Stacking of close-packed layers, with V₂, V₃, V₄, V₅ and V₆

An infinite stack of close-packed layers has each layer in position A, B or C, unlike the one below. Let δₖ be 1 if layers i − k and i have the same position, and 0 otherwise. The energy is the sum over i of w = V₂δ₂ + V₃δ₃ + V₄δ₄ + V₅δ₅ + V₆δ₆. Bound the least energy per layer, E₀, over all sequences, for (V₂, V₃, V₄, V₅, V₆) = (4, 1, 3, −1, 1), (1, 7, 3, 7, 1) and (−2, 2, −1, −1, 1).

Call a layer h if its two neighbours have the same position, and c otherwise. Then δ₂ = 1 after h, δ₃ = 1 after cc, δ₄ = 1 after chc, hch or hhh, δ₅ = 1 after ccch, cchh, chhc, hccc or hhcc and δ₆ = 1 after ccccc, cchcc, chcch, chchh, chhhc, hcchc, hchch, hchhh, hhchc, hhhch or hhhhh. A sequence is a walk v → v′ on 16 states, the last four symbols, and w(x) is the cost of appending x. For any function u, u(v′) − u(v) telescopes, so E₀ ≥ min [w + u(v′) − u(v)] over all steps. Any cycle's mean cost is an upper bound, and the best u reaches the minimum mean cycle.

For (4, 1, 3, −1, 1), no step is cheaper than appending c to cchh, so E₀ ≥ −1. Howard's policy iteration chooses one step p from each state, at first the cheapest. It keeps the best cycle, reroutes the states that miss it, and solves u(v) = w − (cycle mean) + u(v′) along p. The next round takes the steps of least w + u(v′). The table gives each round's p, after rerouting, and its u.

v | w(c) | w(h) | p₁ | u₁ | p₂ | u₂ | p₃ | u₃
cccc | 2 | 3 | c | 0 | h | 3 | h | 0
ccch | 3 | 3 | c | −2 | h | 3/2 | h | −2
cchc | 2 | 7 | c | −3 | c | 11/2 | c | 0
cchh | −1 | 7 | c | −8 | c | 0 | c | −4
chcc | 0 | 5 | c | −3 | h | 5 | c | −1
chch | 3 | 5 | c | −3 | h | 7/2 | h | 0
chhc | 0 | 7 | c | −5 | c | 5/2 | c | −2
chhh | 1 | 7 | c | −6 | c | 2 | c | −2
hccc | 1 | 3 | c | −1 | c | 5/2 | c | 0
hcch | 4 | 3 | h | −7 | h | 3/2 | h | −2
hchc | 1 | 8 | c | −4 | c | 9/2 | c | −1
hchh | −1 | 8 | c | −8 | c | 0 | c | −4
hhcc | 0 | 4 | c | −3 | h | 4 | c | −1
hhch | 4 | 4 | c | −2 | h | 5/2 | h | −1
hhhc | 0 | 8 | c | −5 | c | 5/2 | c | −2
hhhh | 0 | 8 | c | −7 | c | 1 | c | −3

Gaps are relative to the full range of the energy per layer, from the minimum to the maximum mean cycle, 7.
Round 1: repeating (c) = 3C gives E₀ ≤ 2. The worst step, ccch → cchh, gives E₀ ≥ 3 − 8 + 2 = −3, a gap of 71%.
Round 2: repeating (cchh) = 12R gives E₀ ≤ 3/2. The worst step, chcc → hccc, gives E₀ ≥ 5/2 − 5 = −5/2, a gap of 57%.
Round 3: repeating (hhcccc) = 18R gives E₀ ≤ 1. Take u = u₃. Then no excess Δ = w + u(v′) − u(v) − 1 is negative:

v | u | Δ(c) | Δ(h)
cccc | 0 | 1 | 0
ccch | −2 | 4 | 0
cchc | 0 | 0 | 6
cchh | −4 | 0 | 8
chcc | −1 | 0 | 3
chch | 0 | 1 | 0
chhc | −2 | 0 | 7
chhh | −2 | 0 | 5
hccc | 0 | 0 | 0
hcch | −2 | 5 | 0
hchc | −1 | 0 | 8
hchh | −4 | 0 | 9
hhcc | −1 | 0 | 2
hhch | −1 | 3 | 0
hhhc | −2 | 0 | 8
hhhh | −3 | 0 | 7

Δ vanishes along cchh → chhc → hhcc → hccc → ccch → cchh, which repeats (ccchh), the polytype 5H with layers ABCAB, so E₀ = (2V₂ + 2V₃ + 5V₅)/5 = 1. Other cycles, such as (cccchh) = 18R, have no excess either. In all, 7 steps on 6 states lie on such cycles. The largest eigenvalue of their adjacency matrix is the root 1.1347 of x⁶ − x − 1, whose logarithm, 0.126, is the residual entropy per layer. Now vary V₃ alone. As E₀ is concave, certificates at the crossings and limits (not shown) prove the whole table.

a ground state | E₀ | range
(c) = 3C | 1 + V₃ | V₃ ≤ −1
(cccchh) = 18R | (1 + V₃)/2 | −1 ≤ V₃ ≤ 1
(ccchh) = 5H | (3 + 2V₃)/5 | 1 ≤ V₃ ≤ 13/3
(cchh) = 12R | (5 + V₃)/4 | 13/3 ≤ V₃ ≤ 25/3
(chh) = 9R | 10/3 | V₃ ≥ 25/3

For (1, 7, 3, 7, 1), no step is cheaper than appending c to hhhh, so E₀ ≥ 0.

v | w(c) | w(h) | p₁ | u₁ | p₂ | u₂
cccc | 8 | 8 | h | 7 | h | 7
ccch | 3 | 8 | c | 2 | c | 2
cchc | 8 | 4 | h | 2 | h | 2
cchh | 7 | 4 | h | 1 | h | 1
chcc | 14 | 2 | h | 2 | h | 2
chch | 3 | 2 | h | 1 | h | 1
chhc | 14 | 4 | h | 1 | h | 1
chhh | 1 | 4 | c | 0 | c | 0
hccc | 7 | 8 | c | 11 | h | 7
hcch | 4 | 8 | c | 3 | c | 3
hchc | 7 | 5 | h | 3 | h | 3
hchh | 7 | 5 | h | 2 | h | 2
hhcc | 14 | 1 | h | 1 | h | 1
hhch | 4 | 1 | h | 0 | h | 0
hhhc | 14 | 5 | h | 2 | h | 2
hhhh | 0 | 5 | c | −1 | c | −1

Gaps are relative to the full range, 36/5.
Round 1: repeating (chhh) = 8H gives E₀ ≤ 3. The worst step, hccc → ccch, gives E₀ ≥ 8 + 2 − 11 = −1, a gap of 56%.
Round 2: repeating (chhh) = 8H gives E₀ ≤ 3. Take u = u₂. Then no excess Δ = w + u(v′) − u(v) − 3 is negative:

v | u | Δ(c) | Δ(h)
cccc | 7 | 5 | 0
ccch | 2 | 0 | 4
cchc | 2 | 5 | 0
cchh | 1 | 4 | 0
chcc | 2 | 16 | 0
chch | 1 | 2 | 0
chhc | 1 | 11 | 0
chhh | 0 | 0 | 0
hccc | 7 | 4 | 0
hcch | 3 | 0 | 3
hchc | 3 | 3 | 0
hchh | 2 | 3 | 0
hhcc | 1 | 17 | 0
hhch | 0 | 4 | 0
hhhc | 2 | 10 | 0
hhhh | −1 | 0 | 2

Δ vanishes along chhh → hhhc → hhch → hchh → chhh, which repeats (chhh), the polytype 8H with layers ABCBCBAB, so E₀ = (3V₂ + 2V₄ + 3V₆)/4 = 3. Other cycles, such as (chhhh) = 15R, have no excess either. In all, 6 steps on 5 states lie on such cycles. The largest eigenvalue of their adjacency matrix is the root 1.1673 of x⁵ − x − 1, whose logarithm, 0.155, is the residual entropy per layer. Now vary V₆ alone.

a ground state | E₀ | range
(chchhh) = 6H | (8 + 3V₆)/3 | V₆ ≤ −5/3
(chhh) = 8H | (9 + 3V₆)/4 | −5/3 ≤ V₆ ≤ 1
(chhhh) = 15R | (13 + 2V₆)/5 | 1 ≤ V₆ ≤ 7/2
(chh) = 9R | 4 | V₆ ≥ 7/2

For (−2, 2, −1, −1, 1), no step is cheaper than appending h to cccc, so E₀ ≥ −2 − 1 = −3.

v | w(c) | w(h) | p₁ | u₁
cccc | 3 | −3 | h | −4
ccch | −1 | −3 | h | −3
cchc | 3 | −3 | h | −1
cchh | −1 | −3 | h | −2
chcc | 1 | −1 | h | −2
chch | −1 | −1 | h | 0
chhc | 1 | −3 | h | −2
chhh | 1 | −3 | h | −1
hccc | 2 | −3 | h | −4
hcch | 0 | −3 | h | −3
hchc | 2 | −2 | h | 0
hchh | −1 | −2 | h | −1
hhcc | 1 | −2 | h | −3
hhch | 0 | −2 | h | −1
hhhc | 1 | −2 | h | −1
hhhh | 0 | −2 | h | 0

Round 1: repeating (h) = 2H gives E₀ ≤ −2. Take u = u₁. Then no excess Δ = w + u(v′) − u(v) + 2 is negative:

v | u | Δ(c) | Δ(h)
cccc | −4 | 5 | 0
ccch | −3 | 3 | 0
cchc | −1 | 4 | 0
cchh | −2 | 1 | 0
chcc | −2 | 1 | 0
chch | 0 | 1 | 0
chhc | −2 | 2 | 0
chhh | −1 | 3 | 0
hccc | −4 | 4 | 0
hcch | −3 | 4 | 0
hchc | 0 | 2 | 0
hchh | −1 | 0 | 0
hhcc | −3 | 2 | 0
hhch | −1 | 3 | 0
hhhc | −1 | 1 | 0
hhhh | 0 | 1 | 0

Δ vanishes along hhhh → hhhh, which repeats (h), the polytype 2H with layers AB, so E₀ = V₂ + V₄ + V₆ = −2. The only other such cycle, (chh) = 9R, shares no state with it, so there is no residual entropy. Now vary V₃ alone.

a ground state | E₀ | range
(c) = 3C | 1 + V₃ | V₃ ≤ −5
(cccchh) = 18R | (V₃ − 3)/2 | −5 ≤ V₃ ≤ −3
(ccchh) = 5H | (2V₃ − 9)/5 | −3 ≤ V₃ ≤ −7/4
(ccchhhh) = 7H | (2V₃ − 14)/7 | −7/4 ≤ V₃ ≤ 0
(h) = 2H | −2 | V₃ ≥ 0